Closed-form bounds for a C₁₄H₁₄ non-Kekulé diradical with one hexagon in the Hubbard model

The molecule is C₁₄H₁₄, with the SMILES [CH2]c1cc([CH2])cc(C=CC=CC=C)c1. Its 14 carbons, numbered in that order, have one π orbital each, and the 14 bonds are 1–2–3–4–5, 6–7–…–13, 2–14, 4–6 and 7–14. The Hamiltonian is H = −t Σ hᵢⱼ + U Σ nᵢ↑nᵢ↓, where hᵢⱼ = Σσ (c†ᵢσ cⱼσ + h.c.) hops along a bond. Here t = 1 and U = 8, so energies are in units of t.

We bracket E₀, the lowest energy of this finite lattice model with 14 π electrons, from the bond graph and its spectrum. Working figures are rounded, while bounds come from interval arithmetic.

Bounds are rounded outwards (lower ones down, upper ones up), and working figures to the nearest. Gaps and percentages come from the printed bounds.

The graph is bipartite, with the eight atoms 1, 3, 5, 6, 8, 10, 12 and 14 on one sublattice and six on the other, so by Lieb's theorem the ground state has spin 1. Its adjacency matrix A has two zero eigenvalues, and the others are ±x, where y = x² solves y⁶ − 14y⁵ + 74y⁴ − 186y³ + 226y² − 114y + 12 = 0. So x = 2.2649, 1.8325, 1.5096, 1.4142, 1.0456 and 0.3739. Dropping the repulsion gives E₀ ≥ −2Σx ≥ −16.882.

At half filling the repulsion equals 4Σ(nᵢ − 1)². Give each atom all of its repulsion and half of each hop. Its d neighbours act as one orbital with hopping √d/2, so that star's lowest energy is 2 − √(4 + d). With three of degree 1, eight of degree 2 and three of degree 3, E₀ ≥ −3×0.2361 − 8×0.4495 − 3×0.6458 = −6.2417.

Langer and Mattis's bound splits H − 28 by spin, into two copies of Tσ + 2Σsᵢ(nᵢσ − ½), where Tσ is one spin's hopping and sᵢ = 2nᵢ,−σ − 1 = ±1 is conserved. With s the diagonal matrix of those signs, each is at least −½tr√(A² + 4 − 2(As + sA)). Changing sign on one sublattice reverses only the last term, so by concavity it can be dropped:
E₀ ≥ 28 − tr√(A² + 4) ≈ 28 − 2(3.0216 + 2.7126 + 2.5058 + 2.4495 + 2.2568 + 2.0347) − 2×2 = −5.9620, and the certified bound is E₀ ≥ −5.962.

Counting closed walks avoids the eigenvalues. From tr A² = 28, Jensen's inequality gives E₀ ≥ 28 − 14√(2 + 4) ≥ −6.293. The graph has 14 bonds, 17 two-bond paths, 18 three-bond paths, three three-armed stars and one 6-cycle, so tr A⁴ = 2×14 + 4×17 = 96 and tr A⁶ = 2×14 + 12×17 + 6×18 + 12×3 + 12×1 = 388. The Gauss rule with these moments of y = x² has nodes at the roots of 70y² − 343y + 206, 0.701 and 4.199, with weights 8.801 and 5.199. It can only overestimate √(y + 4), whose fourth derivative is negative, so E₀ ≥ −5.969, which recovers 98% of the 0.331 that Jensen lost.

For upper bounds, let the two spins fill the negative levels of −A with opposite staggered potentials ±Δ. At Δ = 3.8, with ω = √(x² + Δ²), each eigenvalue ±x contributes −x²/ω to the hopping energy and Δ/ω to the total staggered moment.

x | eigenvalues | ω | x²/ω | Δ/ω
2.2649 | 2 | 4.4238 | 1.1596 | 0.8590
1.8325 | 2 | 4.2188 | 0.7960 | 0.9007
1.5096 | 2 | 4.0889 | 0.5573 | 0.9293
1.4142 | 2 | 4.0546 | 0.4933 | 0.9372
1.0456 | 2 | 3.9412 | 0.2774 | 0.9642
0.3739 | 2 | 3.8184 | 0.0366 | 0.9952
0.0000 | 2 | 3.8000 | 0.0000 | 1.0000

The hopping energy is −6.6404, and the moment per atom is m = 0.94080. Each atom's double occupancy is (1 − mᵢ²)/4, and uneven moments only lower the total, so this spin-density wave's repulsion is at most 28(1 − m²) ≈ 3.2171, and E₀ ≤ −3.423. A self-consistent unrestricted determinant reaches −3.434, with |n↑ − n↓| = 0.97 (1, 5, 13), 0.94 (3, 6, 8, 9, 10, 11, 12, 14) and 0.91 (2, 4, 7) on the atoms in brackets.

A product of singlets puts the six-electron ground state on the hexagon {2, 3, 4, 6, 7, 14} (at most −2.0481) and the two-electron one on 8–9, 10–11 and 12–13 (4 − √20 = −0.4721 each), and leaves one electron on each of atoms 1 and 5. The other five bonds average to zero, so E₀ ≤ −3.464.

With the product of singlets, −5.962 ≤ E₀ ≤ −3.464, a gap of 72% of that state's binding energy from separate atoms. Redoing the closed-form constructions at other U gives:

U | E₀ ≥ | ≤ spin-density wave | ≤ product of singlets | gap to the best of these
0.5 | −15.474 | −15.176 | −12.571 | 2.0%
1 | −14.239 | −13.503 | −11.285 | 5.5%
2 | −12.186 | −10.437 | −9.117 | 17%
4 | −9.242 | −6.432 | −6.153 | 44%
16 | −3.333 | −1.740 | −1.798 | 85%